Lower bounds from spin-reflection positivity for a C₁₁H₁₁ radical with one square in the Pariser–Parr–Pople model

The molecule is C₁₁H₁₁, with the SMILES [CH2]C(=C)C1=C(C=CC=C)C=C1. Its 11 carbons, numbered in that order, have one π orbital each, and the 11 bonds are 1–2–3, 4–5–6–7–8–9, 10–11, 2–4, 4–11 and 5–10. The Hamiltonian is H = −t Σ hᵢⱼ + U Σ nᵢ↑nᵢ↓ + Σ Vᵢⱼ(nᵢ − 1)(nⱼ − 1), where hᵢⱼ = Σσ (c†ᵢσ cⱼσ + h.c.) hops along a bond. Here t = 2.4 eV and U = 11.13 eV. The geometry is idealized as flat, with bonds of 1.4 Å, regular rings, radial bonds from the rings and 120° angles in the chains; 1–2–4–5, 4–5–6–7, 5–6–7–8 and 6–7–8–9 are trans. The last sum has each pair of atoms once. At r Å apart, Vᵢⱼ is the Mataga–Nishimoto form U/(1 + Ur/14.4) rounded to 0.01 eV, which at the shortest distances gives 5.35 eV at 1.40 Å, 4.40 eV at 1.98 Å and 3.87 eV at 2.425 Å.

E(M) is the lowest energy of this finite lattice model with 11 π electrons and Sᶻ = M, that is, with total spin at least M. We certify these energies and the spin gap.

Bounds are rounded outwards (lower ones down, upper ones up), unless marked ≈. Differences and percentages come from the printed numbers, and errors marked < are rounded up.

Atoms 1, 3, 4, 6, 8 and 10 form one sublattice, against five in the other, and we start from half the difference, M = 1/2. Exchange particles and holes for the down spins, with a sign on one sublattice. A state becomes a 462×462 matrix W, indexed by the occupations a of six up electrons and b of six down holes. H acts as L(W) = TW + WT + D∘W, where T is the spinless hopping, ∘ multiplies entries, and D(a, b) = ½Σᵢⱼ Vᵢⱼ(aᵢ − bᵢ)(aⱼ − bⱼ) with Vᵢᵢ = 11.13 eV. Moving one electron from atom 1 to 2 costs D = 11.13 − 5.35 = 5.78 eV. The matrix V has no eigenvalue below 4.51 eV, so the cross term −a·Vb is minus a Gram matrix.

Replacing a Hermitian W by |W| can't raise that term and changes no other, so some lowest state has W₀ ⪰ 0 (Lieb). If W ≻ 0 and L(W) ⪰ eW, then E(1/2) tr(W₀W) = tr(W₀L(W)) ≥ e tr(W₀W). This matrix form of Barta's bound needs only 462×462 factorizations for 213,444 amplitudes. The Hückel levels are ±5.643, ±4.039, ±3.394, ±1.918 and 0 (three times) eV. W = 1 has L(W) = 2T, so the lowest six give e ≈ 2×(−14.994) = −29.988 eV. The best determinant found gives −16.79909 eV and a converged Lanczos vector −18.43795 eV. Errors below are measured from the latter, as shares of the correlation energy between the two, 1.63886 eV.

The matrix exp(−βT) is a projected spin-density-wave state, and multiplying its entries by exp(−gD), a Jastrow factor, keeps it positive (β and g are in 1/eV). With tr W² = 1 and δ = 10⁻⁷ added to the diagonal, the largest e and the Rayleigh quotient bracket E(1/2) (a dash is below −100):

β | g = 0 | g = 0.02 | g = 0.05 | g = 0.07 | g = 0.1
0.15 | [−21.8, −14.0] | [−22.4, −13.2] | [−23.2, −11.9] | [−23.8, −11.0] | [−24.5, −9.6]
0.3 | [−70, −17.1] | [−27.4, −17.1] | [−20.3, −16.6] | [−20.8, −16.0] | [−21.7, −14.8]
0.4 | [–, −17.1] | [−57, −17.56] | [−20.3, −17.65] | [−19.8, −17.3] | [−20.8, −16.5]
0.7 | [–, −16.0] | [–, −17.0] | [−36, −17.94] | [−24.6, −18.15] | [−20.8, −17.91]
1.5 | [–, −15.0] | [–, −16.2] | [−62, −17.44] | [−46, −17.88] | [−36, −17.99]
3 | [–, −14.8] | [–, −16.0] | [−87, −17.3] | [−72, −17.78] | [−61, −17.92]

The best lower bound here, at β = 0.4 and g = 0.07, errs by 83%, and the best upper bound, at β = 0.7 and g = 0.07, by 18%. Lanczos vectors grown from W = 1 needn't be positive, so δ is tuned for their lower bounds.

steps | least eigenvalue of W | δ | E(1/2) ≥ | error | E(1/2) ≤ | error
4 | −0.02 | 0.03 | −21.63 | 195% | −15.891 | 155%
8 | −0.008 | 0.03 | −20.82 | 145% | −18.155 | 17%
12 | −0.003 | 0.03 | −22.60 | 254% | −18.375 | 3.8%
16 | −0.002 | 0.03 | −24.41 | 364% | −18.405 | 2.0%
24 | −4×10⁻⁴ | 0.003 | −21.80 | 205% | −18.4312 | 0.41%
32 | −3×10⁻⁴ | 0.003 | −21.12 | 164% | −18.4364 | 0.095%
48 | −6×10⁻⁶ | 3×10⁻⁵ | −18.59 | 9.3% | −18.43795 | <0.0007%

After 126 Lanczos steps, W's eigenvalues begin 0.702, 0.453, 0.240, 0.208 and 0.157. With δ = 10⁻⁹ it proves −18.43797 ≤ E(1/2) ≤ −18.43795 eV, in 2.8 s. Other sectors go the same way.

M | size of W | free electrons | E(M) ≥ | E(M) ≤ | E(M) − E(M − 1)
1/2 | 462 | −29.988 | −18.4380 | −18.4379 | –
3/2 | 330 | −29.988 | −18.1480 | −18.1479 | [0.2899, 0.2901]
5/2 | 165 | −26.152 | −15.8087 | −15.8086 | [2.3392, 2.3394]
7/2 | 55 | −19.364 | −11.5274 | −11.5273 | [4.2812, 4.2814]
9/2 | 11 | −11.286 | −6.8639 | −6.8638 | [4.6634, 4.6636]
11/2 | 1 | 0.000 | 0.0000 | 0.0000 | [6.8638, 6.8639]

So the ground state is a doublet, and the lowest state of higher spin is 0.2899 to 0.2901 eV above it, against 0.000 eV for free electrons.